Casimir bounds for spins 1/2 on a polyhedron of 14 quadrilaterals

All 16 sites have spin s = 1/2. H = Σ J Sᵢ·Sⱼ over 28 bonds:
J = 1 on the path 1–2–…–16, 1–4, 1–10, 2–9, 3–6, 3–8, 4–11, 5–12, 6–13, 7–14, 9–14, 10–15, 11–16, 13–16
Bound E₀, the lowest of its 65,536 energies, by splitting H into solvable pieces.

Bounds are rounded outwards (lower ones down, upper ones up). Gaps, the slack and its shares come from the printed numbers.

If H is a sum of pieces, E₀ is at least the sum of their lowest eigenvalues. S(A) sums the spins on the sites A, so S(A)² = Σ s(s+1) + 2Σ Sᵢ·Sⱼ. Two such spins of sizes a and b, coupled to c (written a ⊗ b → c), have S(A)·S(B) = [c(c+1) − a(a+1) − b(b+1)]/2. Images are under the 8 symmetries generated by (3 9)(4 10)(5 15)(6 14)(12 16) and (1 5)(2 12)(3 11)(6 10)(7 15)(8 16)(9 13).

Minimizing each bond, E₀ ≥ −28×(1/2)×(1/2 + 1) = −21. That would need S₃·S(2,4,6,8) = −4×0.75 = −3, below its minimum −1.5.

A star is a site with some of its neighbours. A linear program shares the couplings among stars:
  S₄·S(1,3,5,11) ≥ −(1/2)×(2 + 1) = −1.5; likewise S₆·S(3,5,7,13), S₁₀·S(1,9,11,15) and S₁₄·S(7,9,13,15)
  S₂·S(1,3,9) ≥ −(1/2)×(3/2 + 1) = −1.25; likewise S₈·S(3,7,9), S₁₂·S(5,11,13) and S₁₆·S(11,13,15)
So E₀ ≥ −4×1.5 − 4×1.25 = −11. Bicliques such as S(1,3)·S(2,4) gain nothing.

Any state's mean energy bounds E₀ from above. A collinear state with 2, 4, 6, 8, 10, 12, 14, 16 down satisfies every bond and gives −28×0.25 = −7. In a coupled state Sᵢ acts as gᵢS(A) (projection theorem), with g = 1 at first. Joining A to B adds the energy K times the product S(A)·S(B), where K = Σ J gᵢgⱼ over the bonds between them:
  Align S(1,3,9) to 3/2: g = 1/3.
  Align S(4,6,12) to 3/2: g = 1/3.
  Align S(10,14,16) to 3/2: g = 1/3.
  Align S(11,13) to 1: g = 1/2.
  S(4,6,12) with S₅, 3/2 ⊗ 1/2 → 1: product (2 − 3.75 − 0.75)/2 = −1.25, K = 3×1×(1/3) = 1, energy −1.25; g scales by (3.75 − 1.25)/2 = 5/4 and −1/4.
  S(1,3,9) with S₂, 3/2 ⊗ 1/2 → 1: product (2 − 3.75 − 0.75)/2 = −1.25, K = 3×1×(1/3) = 1, energy −1.25; g scales by (3.75 − 1.25)/2 = 5/4 and −1/4.
  S(10,14,16) with S₁₅, 3/2 ⊗ 1/2 → 1: product (2 − 3.75 − 0.75)/2 = −1.25, K = 3×1×(1/3) = 1, energy −1.25; g scales by (3.75 − 1.25)/2 = 5/4 and −1/4.
  S(1,2,3,9) with S₇, 1 ⊗ 1/2 → 3/2: product (3.75 − 2 − 0.75)/2 = 0.5, K = 0, energy 0; g scales by (2 + 0.5)/3.75 = 2/3 and 1/3.
  S(1,2,3,7,9) with S₈, 3/2 ⊗ 1/2 → 1: product (2 − 3.75 − 0.75)/2 = −1.25, K = 2×1×(5/18) + 1×(1/3) = 8/9, energy −10/9; g scales by (3.75 − 1.25)/2 = 5/4 and −1/4.
  S(4,5,6,12) with S(10,14,15,16), 1 ⊗ 1 → 2: product (6 − 2 − 2)/2 = 1, K = 0, energy 0; g scales by 1/2 and 1/2.
  S(1,2,3,7,8,9) with S(11,13), 1 ⊗ 1 → 2: product (6 − 2 − 2)/2 = 1, K = 0, energy 0; g scales by 1/2 and 1/2.
  S(1,2,3,7,8,9,11,13) with S(4,5,6,10,12,14,15,16), 2 ⊗ 2 → 0: product (0 − 6 − 6)/2 = −6, K = 6×1×(25/144)×(5/24) + 2×1×(5/24)×(5/24) + 8×1×(5/24)×(1/4) = 415/576, energy −415/96.
So E₀ ≤ −3×1.25 − 10/9 − 415/96 = −2645/288, with S = 0.

method | certified E₀ | relative gap to −10.168
28 bonds | ≥ −21.000 | 107%
+ 120 stars | ≥ −11.000 | 8.2%
+ 14 bicliques | ≥ −11.000 | 8.2%
+ mixtures of S(A)², S(B)², S(A)·S(B) on pairs, ≤ 6 connected sites, stars or bicliques (0.2 s) | ≥ −11.000 | 8.2%
SDP, ⟨O†O⟩ ≥ 0 for O linear in the spins (23 moments, <0.1 s) | ≥ −21.001 | 107%
SDP, O quadratic (772 moments, 1 s) | ≥ −10.319 | 1.5%
collinear | ≤ −7.000 | 31%
coupled | ≤ −9.184 | 9.7%
matrix-product state (66 multiplets kept, S = 0, 1 s) | ≤ −10.168 | 0

Uncertified ⟨Sᵢ·Sⱼ⟩, averaged over images, in the matrix-product state (coupled state in brackets): −0.425 (−0.417) on 1–2, −0.363 (−0.328) on 1–4, −0.366 (−0.347) on 2–3, −0.329 (−0.265) on 3–4. The last split's slack, −10.168 + 11 = 0.832, divides among its pieces by how far their means in that state (from unrounded correlations) exceed their minima:
piece | mean | minimum | share with images
S₄·S(1,3,5,11) | −1.385 | −1.5 | 55%
S₂·S(1,3,9) | −1.157 | −1.25 | 45%